The best order of 9 unequal inverse-square repellers in a quartic well

9 classical particles move on the x axis: 5 of kind A (charge q = 1, trap energy 0.25x⁴), 2 of kind B (charge q = 3, trap energy 0.75x⁴) and 2 of kind C (charge q = 6, trap energy 1.5x⁴). A pair at distance r adds qq′/r². Find the order in the ground state, and enclose its energy E₀.

Bounds, including the cost of other orders, are rounded outwards (lower ones down, upper ones up), and the closest rival's energy down and its slack up. Percentages come from the printed bounds.

In a fixed order each pair energy is convex in x′ − x, so it lies above its tangent at trial positions, a constant force 2qq′/r³. The particles then decouple. With G the net force on one from the others, minimizing qx⁴/4 − Gx gives E ≥ E_trial − Σ [qx⁴/4 − Gx + ¾(G⁴/q)^(1/3)] for that whole order. Take AACABBCAA at −2.807, −2.301, −1.528, −0.797, −0.204, 0.577, 1.527, 2.302, 2.808. For each later particle, a row gives the distance, the pair energy and the force on that particle.
A₁ | 0.506, 3.9057, 15.438 | 1.279, 3.6678, 5.735 | 2.01, 0.2475, 0.246 | 2.603, 0.4428, 0.34 | 3.384, 0.262, 0.155 | 4.334, 0.3194, 0.147 | 5.109, 0.0383, 0.015 | 5.615, 0.0317, 0.011
A₂ | 0.773, 10.0414, 25.98 | 1.504, 0.4421, 0.588 | 2.097, 0.6822, 0.651 | 2.878, 0.3622, 0.252 | 3.828, 0.4095, 0.214 | 4.603, 0.0472, 0.021 | 5.109, 0.0383, 0.015
C₃ | 0.731, 11.2284, 30.721 | 1.324, 10.2683, 15.511 | 2.105, 4.0623, 3.86 | 3.055, 3.8573, 2.525 | 3.83, 0.409, 0.214 | 4.336, 0.3191, 0.147
A₄ | 0.593, 8.5312, 28.773 | 1.374, 1.5891, 2.313 | 2.324, 1.1109, 0.956 | 3.099, 0.1041, 0.067 | 3.605, 0.0769, 0.043
B₅ | 0.781, 14.755, 37.785 | 1.731, 6.0073, 6.941 | 2.506, 0.4777, 0.381 | 3.012, 0.3307, 0.22
B₆ | 0.95, 19.9446, 41.989 | 1.725, 1.0082, 1.169 | 2.231, 0.6027, 0.54
C₇ | 0.775, 9.9896, 25.78 | 1.281, 3.6564, 5.709
A₈ | 0.506, 3.9057, 15.438
particle | G | qx³ | slack
A₁ | −22.087 | −22.117 | 1.9×10⁻⁵
A₂ | −12.283 | −12.183 | 0.00031
C₃ | −21.263 | −21.405 | 0.00024
A₄ | −0.597 | −0.506 | 0.0021
B₅ | −0.052 | −0.025 | 0.00078
B₆ | 0.667 | 0.576 | 0.0013
C₇ | 21.283 | 21.363 | 7.7×10⁻⁵
A₈ | 12.209 | 12.199 | 3.3×10⁻⁶
A₉ | 22.123 | 22.141 | 6.6×10⁻⁶
The rows' pair energies sum to 8.9152 + 12.0229 + 30.1444 + 11.4122 + 21.5707 + 21.5555 + 13.646 + 3.9057, and the trap adds 61.6096. The minimum for AACABBCAA is therefore in [184.7773, 184.7822].

trial for AACABBCAA | lower | upper | gap/E₀
equal spacing 0.7 from −2.8, matched to the equilibrium | −99 | 199 | 161%
equilibrium rounded to 0.1 | 154 | 186 | 17%
equilibrium rounded to 0.01 | 183.2 | 184.8 | 0.87%
equilibrium rounded to 0.001 | 184.7773 | 184.7822 | 0.0027%

The closest rival, AAACBBCAA, taken at −2.866, −2.383, −1.939, −1.208, −0.247, 0.55, 1.51, 2.288, 2.796, has the unbalanced forces −0.005, −0.056, −0.036, 0.085, 0.024, 0.096, −0.23, 0.102, 0.014, so it can't go below its energy less its slack, 185.013 − 0.004 = 185.009. Certifying all 384 orders (up to reflection) at their equilibria, in interval arithmetic, took 1.1 s. The table has the lowest 14 and the highest two.
rank | order | spacings | E, at least
1 | AACABBCAA | 0.51, 0.77, 0.73, 0.59, 0.78, 0.95, 0.78, 0.51 | 184.7821
2 | AAACBBCAA | 0.48, 0.44, 0.73, 0.96, 0.80, 0.96, 0.78, 0.51 | 185.013
3 | AABCABCAA | 0.49, 0.61, 0.95, 0.75, 0.61, 0.96, 0.78, 0.51 | 185.014
4 | AABCBACAA | 0.49, 0.61, 0.95, 0.96, 0.60, 0.74, 0.78, 0.51 | 185.152
5 | AACBABCAA | 0.51, 0.77, 0.94, 0.59, 0.59, 0.94, 0.77, 0.51 | 185.203
6 | AABCACBAA | 0.49, 0.62, 0.95, 0.77, 0.77, 0.95, 0.62, 0.49 | 185.231
7 | AABBCACAA | 0.49, 0.61, 0.78, 0.96, 0.76, 0.76, 0.78, 0.51 | 185.480
8 | AACABACBA | 0.51, 0.77, 0.73, 0.59, 0.59, 0.73, 0.96, 0.69 | 185.488
9 | AAACBCBAA | 0.48, 0.45, 0.74, 0.98, 0.98, 0.96, 0.62, 0.49 | 185.606
10 | AACBACABA | 0.51, 0.78, 0.95, 0.60, 0.74, 0.73, 0.59, 0.68 | 185.625
11 | AAACBACBA | 0.48, 0.44, 0.73, 0.96, 0.61, 0.74, 0.96, 0.70 | 185.653
12 | AAACABCBA | 0.48, 0.44, 0.73, 0.74, 0.60, 0.96, 0.97, 0.70 | 185.712
13 | AACABCABA | 0.51, 0.78, 0.74, 0.60, 0.96, 0.73, 0.60, 0.68 | 185.747
14 | AABCACABA | 0.49, 0.61, 0.95, 0.77, 0.77, 0.73, 0.60, 0.69 | 185.79
383 | CAAAAABBC | 0.67, 0.38, 0.37, 0.37, 0.38, 0.53, 0.72, 0.91 | 208.77
384 | CBAAAAABC | 0.89, 0.53, 0.38, 0.37, 0.37, 0.38, 0.53, 0.89 | 209.72
The first equilibrium's energy is at most 184.7822. So 184.7821 ≤ E₀ ≤ 184.7822, and the ground state is AACABBCAA. Any inequivalent order costs at least 0.23 more, about 0.12% of E₀.